The head of the 3 ← 0 band of ⁷²Ge¹H⁻

For the ³Σ⁻ state of ⁷²Ge¹H⁻, with electron spin ignored, let ρ = r/(1.628 Å) > 0 be the scaled bond length and z = 1 − 1/ρ. At rotational quantum number J, in cm⁻¹,

H_J = 6.399(−d²/dρ² + J(J + 1)/ρ²) + V, V = 111800z² − 58000z³ − 74000z⁴ − 59000z⁵ + 380000z⁶.

The constant B = 6.399 belongs to the reduced mass 0.9939 u. V was fitted to CCSD(T)/def2-TZVPPD energies from 1.33 to 2.27 Å (rms error 3 cm⁻¹ about its unrounded minimum) and made to keep a single well outside that range; the rounded numbers define H_J.

Its eigenvalues are E(v, J), v = 0, 1, …. The R branch has lines R(J) = E(3, J + 1) − E(0, J). Find a J at which they stop rising and turn back, and prove it. All claims are about this model, not about experiment.

Bounds, including derived ones, are rounded outwards (lower ones down, upper ones up). Widths come from the rounded bounds, not all of which are printed.

An uncertified grid solution has rotational constants B₀ = 6.2874 and B₃ = 5.6309. With m = J + 1 the lines are then near 4630.50 + 11.9183m − 0.6565m², highest at J ≈ 8.1. The centrifugal term −4Dm³, with D = 6.399²/111800 = 0.000366, moves this to 7.8, and the grid's own lines peak at J = 8. A proof needs opposite signs for

R(8) − R(7) = E(3, 9) − E(3, 8) − E(0, 8) + E(0, 7),
R(9) − R(8) = E(3, 10) − E(3, 9) − E(0, 9) + E(0, 8).

Upper bounds alone decide neither. Sharp lower bounds up to v = 3 need a rough one on v = 4. Sturm's theorem gives V ≥ 80700(z − 0.0005)² − 1 on z < 1. This Kratzer potential has the exact levels 80700·0.9995²·(1 − g/n²) − 1, with g = 80700/6.399 = 12611.3455 and n = v + ½ + √(g + (J + ½)²). Hence E(4, 7) ≥ 6409 (n = 117.050413), E(4, 8) ≥ 6499 (n = 117.121470), E(4, 9) ≥ 6600 (n = 117.201355) and E(4, 10) ≥ 6712 (n = 117.290051).

At J = 9, the 4 functions ρ^(127.1 + k) exp(−121ρ), k = 0, 1, 2, 3, have Ritz values θ = 1400.00, 2996.90, 4521.90, 5976.82, rounded up. The residuals (H − θᵢ)φᵢ of the Ritz vectors have the Gram matrix

G ≈ [805.95, −2006.3, 436.45, −457.06; −2006.3, 5543.5, −3990.4, 3103.4; 436.45, −3990.4, 15594, −10311; −457.06, 3103.4, −10311, 26744].

The distances to 6600 are d = 5200.0, 3603.1, 2078.1, 623.18. Lehmann's lower bounds are the eigenvalues of the matrix form of Temple's formula,

θᵢδᵢⱼ − Gᵢⱼ/√(dᵢdⱼ) ≈ [1399.84, 0.46, −0.13, 0.25; 0.46, 2995.35, 1.46, −2.07; −0.13, 1.46, 4514.39, 9.06; 0.25, −2.07, 9.06, 5933.90],

namely E(0, 9) ≥ 1399.84, E(1, 9) ≥ 2995.35, E(2, 9) ≥ 4514.33 and E(3, 9) ≥ 5933.96.

The table's first two rows take their upper bounds from ρ^127.1 to ρ^130.1, times exp(−121ρ), and each later row adds one power at either end. Widths of enclosures are relative to 2B = 12.798, the spacing of lines near the band's origin. Bounds that are not printed are kept to 6 decimals. Lehmann's times leave out optimizing the Kratzer potential and the exponents.

lower bounds | width of E(0, 9) | width of E(3, 9) | R(8) − R(7) | R(9) − R(8) | time
Kratzer | 958% | 5120% | [−779, 782] | [−776, 778] | 100 ms
Lehmann, 4 functions | 1.3% | 335% | [−44, 44] | [−46, 43] | 30 ms
Lehmann, 6 functions | 0.00045% | 273% | [−35, 37] | [−35, 35] | 30 ms
Lehmann, 8 functions | 3.1×10⁻⁵% | 0.58% | [0.42, 0.59] | [−0.94, −0.80] | 30 ms
Lehmann, 10 functions | 1.6×10⁻⁵% | 0.14% | [0.477, 0.511] | [−0.897, −0.859] | 40 ms
Lehmann, 12 functions | 7.8×10⁻⁶% | 0.0027% | [0.49427, 0.49502] | [−0.87765, −0.87701] | 50 ms

Both signs are first decided with 8 functions. The last row gives

J | E(0, J) | E(3, J + 1) | R(J)
7 | [1187.885229, 1187.885230] | [5871.06864, 5871.06903] | [4683.183410, 4683.183801]
8 | [1287.750099, 1287.750101] | [5971.42818, 5971.42852] | [4683.678079, 4683.678421]
9 | [1399.875919, 1399.875920] | [6082.67670, 6082.67698] | [4682.800780, 4682.801061]

So the R branch of ⁷²Ge¹H⁻ turns back at J = 8, about 53.2 cm⁻¹ above the band's origin. Both estimates name the right line.

Gaps and ratios use the printed bounds unless stated. Intermediate decimals and uncertified values are each rounded from full precision.